C–H stretches of cyanoacetic acid with 3 quanta

In cyanoacetic acid (SMILES N#CCC(=O)O), with the dihedrals O(terminal)–C–C–C near 0° and O–C–O–H near 0°, take 2 C–H bonds that share their C atom, namely those of the CH₂ group, and no other motion. With Δrᵢ a bond's extension and Morse parameters a = 1.93 Å⁻¹, let xᵢ = aᵢΔrᵢ ∈ ℝ, pᵢ = −i∂/∂xᵢ and yᵢ = 1 − exp(−xᵢ). Masses, angles and B3LYP/def2-SVP force constants, rounded, give in cm⁻¹

H = 67.5(p₁² + p₂²) − 2.87p₁p₂ + 35500(y₁² + y₂²) + 420y₁y₂.

With eigenvalues E₀ ≤ E₁ ≤ … counted by multiplicity, enclose the cluster E₆ to E₉, in which the bonds share 3 quanta. All claims are about this model, not about experiment.

Bounds, including derived ones and the highest Ritz value, are rounded outwards (lower ones down, upper ones up), and the fraction paid for each cross term is rounded up. Percentages come from the printed numbers.

Uncoupled, the Morse levels are 3095.965(v + ½) − 67.5(v + ½)². In products of those states the cluster's diagonal energies are 11541.5 for |30⟩, |03⟩; 11813.1 for |21⟩, |12⟩. Moving one quantum gives elements such as ⟨30|H|21⟩ = −35.7 and ⟨21|H|12⟩ = −41.4; for harmonic bonds 1 and 2 with a single quantum it would be −1.435·22.93 + 210/22.93 = −23.7, where 22.93 is √(35500/67.5). The eigenvalues of this block are the usual local-mode estimate, and are not bounds.

To count levels, pay for each cross term out of its two squares (2|ab| ≤ a² + b²). That leaves 0.978 of the pᵢ² terms and 0.994 of the yᵢ² terms, so H is at least a sum of Morse oscillators with levels 3052.521(v + ½) − 66.015(v + ½)². It gives E₆ ≥ 11384.8, which is 150 too low. But it has just 10 states with at most 3 quanta, and the lowest of the others, |04⟩, proves E₁₀ ≥ 13909.2.

That is 2051 above the highest Ritz value in those 10 products, 11858.65, so Temple's inequality, with that Ritz vector's variance, gives E₉ ≥ 11854.41. For the other levels it would divide by spacings inside the cluster. Lehmann's method needs only the outer gap: if (H − λ)(H − 13909.2) is negative on a j-dimensional space, then E_(10−j) > λ. The table gives the distance between Lehmann's and Ritz's bounds before rounding (but with their floating-point margins), for three levels and for the widest in the cluster, which is also given relative to the cluster's spread of 323.

quanta in the basis | functions | E₀ | E₆ | E₉ | widest | widest/spread | time
≤ 3 | 10 | 0.0011 | 2.6 | 4.2 | 4.5 | 1.4% | 20 ms
≤ 5 | 21 | 1.1×10⁻⁵ | 0.45 | 0.34 | 0.86 | 0.27% | 20 ms
≤ 7 | 36 | 3.7×10⁻⁷ | 0.012 | 0.0072 | 0.015 | 0.0046% | 30 ms
≤ 9 | 55 | 1.3×10⁻⁷ | 0.00042 | 0.00028 | 0.00043 | 0.00013% | 50 ms

The best enclosures are 3062.13605 ≤ E₀ ≤ 3062.13606 and the following. The last column is the Ritz state's weight on products with all quanta in one bond, uncertified.

level | enclosure | block's eigenvalue | which is | weight
E₆ | [11534.4995, 11534.5000] | 11535.53 | too high | 0.98
E₇ | [11536.8422, 11536.8427] | 11537.90 | too high | 0.99
E₈ | [11776.4993, 11776.4999] | 11777.66 | too high | 0.02
E₉ | [11857.0936, 11857.0940] | 11858.14 | too high | 0.01

The same calculation encloses the lower clusters. The lowest 2 levels of a cluster span [44.422, 44.423] with 1 quantum, [14.239, 14.240] with 2 and [2.3422, 2.3432] with 3. So for these C–H bonds the span provably shrinks from 1 to 3 quanta.

Gaps and ratios use the printed bounds unless stated. Intermediate decimals and uncertified values are each rounded from full precision.